Eleven spin-½ electrons on Haldane's sphere at 2l = 10 with V₀, V₁ and V₂ repulsion, total spin 1/2

N = 11 spin-½ electrons share the 11 orbitals of one Landau level on a sphere, a finite shell with l = 5. That is the value 2l = N − 1 of the ferromagnetic ν = 1 state. With n_m the number of pairs of angular momentum 2l − m (spin triplets for odd m, singlets otherwise), and Haldane's pseudopotentials V_m as coefficients,
H = n₀ + 0.5 n₁ + 0.25 n₂.
Bound the lowest energy E with total spin S = 1/2.

After allowing for any numerical error, bounds are rounded outwards (lower ones down, upper ones up), and the certificate's constant down. Gaps come from the printed numbers.

The 11 numbers n_m ≥ 0 sum to 55, of which S(S + 1)/2 + 3N(N − 2)/8 = 75/2 are triplets. Spread evenly over the pair states they give 13.172, the mean energy of all 104,544 states with S = S_z = 1/2. The best S = 1/2 vector in 10,762 occupation states (5 s) gives E ≤ 10.237. Gaps to the upper bound are given as shares of the 2.935 gained below that mean.

Minimizing ⟨H⟩ over mean n_m, under conditions that every state obeys, bounds E from below. The rank-k density multipole has the square G_k = 11 + 2 Σ R_k(m) n_m ≥ 0, where the 6j symbol in R_k(m) = 11(−1)^m{5 5 10−m; 5 5 k} makes it a polynomial in x = (10 − m)(11 − m)/60 − 1: R₁ = x, R₂ = (60 x² + x − 20)/39. The spin density gives G′_k = 33 + 2 (Σ_triplet − 3 Σ_singlet) R_k n_m ≥ 0.
With G₁ alone, the minimum 1.125 has n₂ = 4.5, n₃ = 37.5 and n₄ = 13, where R₁ ≈ 0.200, −0.067, −0.300 and G₁ = 0.
With G₁ and G₂ alone, the minimum 7.696 has n₀ ≈ 7.56, n₂ = 10/19, n₃ = 37.5 and n₁₀ = 207/22, where R₂ ≈ 0.577, −0.446, −0.508, 1.000 and G₁ = G₂ = 0.
With G₁, …, G₅ alone, the minimum 7.770 has n₀ ≈ 7.75, n₂ ≈ 0.0766, n₃ = 37.5, n₈ ≈ 1.97 and n₁₀ = 7.7, where R₅ ≈ 0.058, 0.423, 0.038, 0.141, −1.000 and G₁ = G₂ = G₅ = 0.
With G₁, …, G₆ alone, the minimum 7.814 has n₀ ≈ 7.50, n₂ ≈ 1.24, n₃ ≈ 36.54, n₈ ≈ 1.20, n₉ ≈ 0.965 and n₁₀ ≈ 7.55, where R₆ ≈ 0.017, 0.348, −0.368, −0.382, 0.300, 1.000 and G₁ = G₂ = G₅ = G₆ = 0.
Each row gives the bound, and the multipole that its minimum violates most (relative to its constant term), both from unrounded n_m.
conditions | E ≥ | gap | worst multipole | time
G_k, k ≤ 1 | 1.125 | 310% | G₂ = −41 | <1 ms
G_k, k ≤ 2 | 7.696 | 87% | G₇ = −35 | 1 ms
G_k, k ≤ 3 | 7.696 | 87% | G₇ = −35 | 1 ms
G_k, k ≤ 4 | 7.696 | 87% | G₇ = −35 | 1 ms
G_k, k ≤ 5 | 7.770 | 84% | G₇ = −29 | 2 ms
G_k, k ≤ 6 | 7.814 | 83% | G₇ = −29 | 2 ms
G_k, k ≤ 8 | 8.781 | 50% | G₁₀ = −3.6 | 3 ms
G_k, k ≤ 10 | 8.819 | 48% | G′₇ = −5.6 | 3 ms
all G_k, G′_k | 8.933 | 44% | all ≥ 0 | 6 ms

A rounded certificate for the full linear program subtracts
0.2893 G₁ + 0.1793 G₂ + 0.0295 G₃ + 0.01 G₅ + 0.0173 G₆ + 0.0733 G₇ + 0.0004 G₁₀ + 0.0201 G′₇ + 0.0071 (triplets − 75/2)
from H, leaving the constant −6.98715 and pair energies ≥ 0.28939. So E ≥ 55·0.28939 − 6.98715 ≥ 8.929. The best trial state's excess of 1.308 over that sits, by unrounded values, in G₂ (26%), G₇ (24%), G′₇ (18%), G₃ (15%), G₆ (6%) and G₅ (6%), with the other 5% in smaller terms. The unrounded certificate, which isn't printed, proves the stronger 8.933.

For cubic O, O†O + OO† has no three-body part, so it constrains the n_m too. Its positivity for O = a†a†a† (T1: 25 blocks up to 4×4, 60 ms) gives 9.432 (gap 27%). Adding O = a†a†a (T2: 31 blocks up to 11×11, 80 ms) gives 9.910 (gap 11%). In all, 9.910 ≤ E ≤ 10.237, with the lower bound from the run with T2, whose own certificate isn't printed.

The mean n_m for m ≤ 9 at each optimum, and the structure factor from all the unrounded n_m (uncertified):
m | x | spread evenly | linear program | + T1, T2 | best trial
0 | 0.83 | 5.57 | 4.46 | 4.25 | 4.04
1 | 0.50 | 12.95 | 6.81 | 8.62 | 9.77
2 | 0.20 | 4.51 | 4.29 | 5.39 | 5.24
3 | −0.07 | 10.23 | 21.18 | 16.28 | 14.15
4 | −0.30 | 3.45 | 7.61 | 3.56 | 3.88
5 | −0.50 | 7.50 | 0.41 | 6.03 | 6.63
6 | −0.67 | 2.39 | 0 | 1.86 | 2.46
7 | −0.80 | 4.77 | 2.03 | 3.41 | 4.14
8 | −0.90 | 1.33 | 0.24 | 1.85 | 1.58
9 | −0.97 | 2.05 | 7.07 | 3.15 | 2.79
G_k/11 for k = 1, …, 10, linear program: 0, 0, 0, 3.37, 0, 0, 0, 0.86, 1.32, 0.
+ T1, T2: 0.00, 0.11, 0.49, 1.78, 0.67, 0.39, 0.24, 0.41, 0.75, 0.61.
Best trial: 0.00, 0.17, 0.59, 1.31, 0.70, 0.44, 0.39, 0.49, 0.74, 0.55.

The same conditions, spin by spin:
S | E ≥ | E ≤
1/2 | 9.910 | 10.237
3/2 | 9.875 | 10.139
5/2 | 9.816 | 10.027
7/2 | 9.734 | 9.873
9/2 | 9.629 | 9.696
11/2 | 9.500 | 9.501
So the ground state has S = 11/2.